17 strictly correlated electrons in a power-law cloud with an exponential core

In continuous three-dimensional space, 17 electrons have a density ρ that is the sum of a part ∝ exp(−2r), holding 2, and a part ∝ (1 + r²/100)⁻⁴, holding 15. Pairs at distance d repel with w = 1/d. V is the least mean repulsion of any plan, a joint distribution of the 17 positions with density ρ.

Bounds on V are rounded outwards (lower ones down, upper ones up), and percentages come from the printed numbers unless stated otherwise.

A first bound uses only ∫r²ρ = 2·3 + 15·100 = 1506. As Σ_{i<j} d² = 17Σ|r_i|² − |Σr_i|², the mean d² of the 136 pairs is at most (1/8)·1506 = 188.25, and since w is falling and convex in d², V is at least 136 times w at that d²: V ≥ 9.9.

Upper bounds. The mean number N(r) within r is 1, 2, … at r = 1.24, 2.10, 3.00, 3.81, 4.51, 5.15, 5.77, 6.40, 7.04, 7.73, 8.48, 9.33, 10.3, 11.6, 13.4, 16.6. Cut ρ into 1700 thin shells of equal weight, deal them into 100 equally likely configurations, optimize each one's angles and rotate it at random. Placing electrons at N(r) = t, 1 + t, 2 + t, … for 0 < t < 1 gives V ≤ 14.9400, the zigzag t, 2 − t, 2 + t, 4 − t, 4 + t, … gives 14.8961, and annealing the deal gives 14.8900 (6 s).

Lower bounds. Suppose w ≥ g = u(r) + u(r′) + Σ_{l≤L} K_l(r, r′) P_l(cos θ) at all radii and mutual angles θ, where each kernel K_l is positive semidefinite. Summed over all pairs and self-pairs, its term is a sum of squared multipole moments, which average at least those of ρ (zero for l > 0). So V ≥ 16∫ρu + ½∬ρρK₀ − ½Σ∫ρK_l(r, r). A semidefinite program finds g in 20 radial splines, and interval arithmetic checks it everywhere, lowering it slightly where needed. Gaps to the best plan are relative to its repulsion:
L | unknowns | V ≥ | gap | time | g at r = r′ = 6.7
0 | 210 | 11.4572 | 23% | 5 s | 0.0746
1 | 420 | 14.2684 | 4.2% | 8 s | 0.1052 + 0.0458 cos θ
2 | 630 | 14.7207 | 1.1% | 9 s | 0.1145 + 0.0588 cos θ + 0.0190 P₂
3 | 840 | 14.8630 | 0.18% | 16 s | 0.1207 + 0.0706 cos θ + 0.0325 P₂ + 0.0103 P₃
4 | 1050 | 14.8754 | 0.098% | 18 s | 0.1227 + 0.0744 cos θ + 0.0375 P₂ + 0.0142 P₃ + 0.0031 P₄
6 | 1470 | 14.8758 | 0.095% | 26 s | 0.1227 + 0.0743 cos θ + 0.0374 P₂ + 0.0142 P₃ + 0.0030 P₄
Terms of g under 0.00005 in size are left out.

So 14.8758 ≤ V ≤ 14.8900. What follows is uncertified. In the best plan, multipole fluctuations account for 6% of the unrounded gap (l = 2), 5% (l = 3) and 4% (l = 4). The rest is any other l, w − g on the plan's pairs, and discretization.

The bound's derivative approximates the Kantorovich potential v = δV/δρ; a trap −v would balance the repulsion. The last three columns are averages over the best plan, for an electron at r and for the count within r:
r | N(r) | ρ | v − v(25) | r² × outward force | distance to nearest neighbour | count's variance
0.54 | 0.20 | 0.23 | 2.59 | 0.05 | 2.5 | 0.2
0.92 | 0.60 | 0.11 | 2.51 | 0.20 | 2.4 | 0.2
2.4 | 2.33 | 0.015 | 2.10 | 1.60 | 2.8 | 0.4
3.9 | 4.13 | 0.0072 | 1.72 | 3.39 | 3.8 | 0.4
5.1 | 5.92 | 0.0048 | 1.47 | 4.94 | 4.6 | 1.0
6.2 | 7.68 | 0.0033 | 1.28 | 6.42 | 5.3 | 0.8
7.3 | 9.39 | 0.0022 | 1.11 | 7.76 | 5.9 | 1.2
8.6 | 11.15 | 0.0013 | 0.933 | 9.18 | 6.9 | 0.3
10 | 12.68 | 0.00076 | 0.773 | 10.47 | 7.7 | 0.6
13 | 14.80 | 0.00023 | 0.510 | 12.35 | 9.8 | 0.7
19 | 16.38 | 2.7×10⁻⁵ | 0.186 | 14.33 | 15 | 0.2
25 | 16.80 | 4.4×10⁻⁶ | 0 | 14.94 | 19 | 0.2

How closely the rounded series for g follow w at r = r′ = 6.7 (rounded and not yet lowered, they can slightly exceed it):
θ | w | L = 1 | L = 2 | L = 4 | L = 6
15° | 0.5717 | 0.1494 | 0.1884 | 0.2418 | 0.2416
30° | 0.2883 | 0.1449 | 0.1773 | 0.2153 | 0.2151
45° | 0.1950 | 0.1376 | 0.1608 | 0.1809 | 0.1809
60° | 0.1493 | 0.1281 | 0.1415 | 0.1481 | 0.1481
75° | 0.1226 | 0.1171 | 0.1221 | 0.1225 | 0.1225
90° | 0.1055 | 0.1052 | 0.1050 | 0.1051 | 0.1051
105° | 0.0941 | 0.0933 | 0.0917 | 0.0938 | 0.0939
120° | 0.0862 | 0.0823 | 0.0827 | 0.0861 | 0.0862
150° | 0.0773 | 0.0655 | 0.0755 | 0.0772 | 0.0772
180° | 0.0746 | 0.0594 | 0.0747 | 0.0747 | 0.0746

Each program's dual is a relaxed pair distribution. In any plan 17 + 2⟨Σ_{i<j} P_l(cos θ)⟩ is a mean square, but these distributions need to keep it nonnegative only for l ≤ L:
l | L = 1 | L = 2 | L = 4 | L = 6 | plan
1 | 0.4 | 0.3 | 0.1 | 0.1 | 0.03
2 | −111 | 0.9 | 2.3 | 2.3 | 2.3
3 | 39 | −94 | 2.5 | 2.7 | 3
4 | 106 | 106 | 12 | 11 | 10
5 | −8 | −1.9 | 13 | 17 | 26
6 | −47 | 75 | 49 | 49 | 28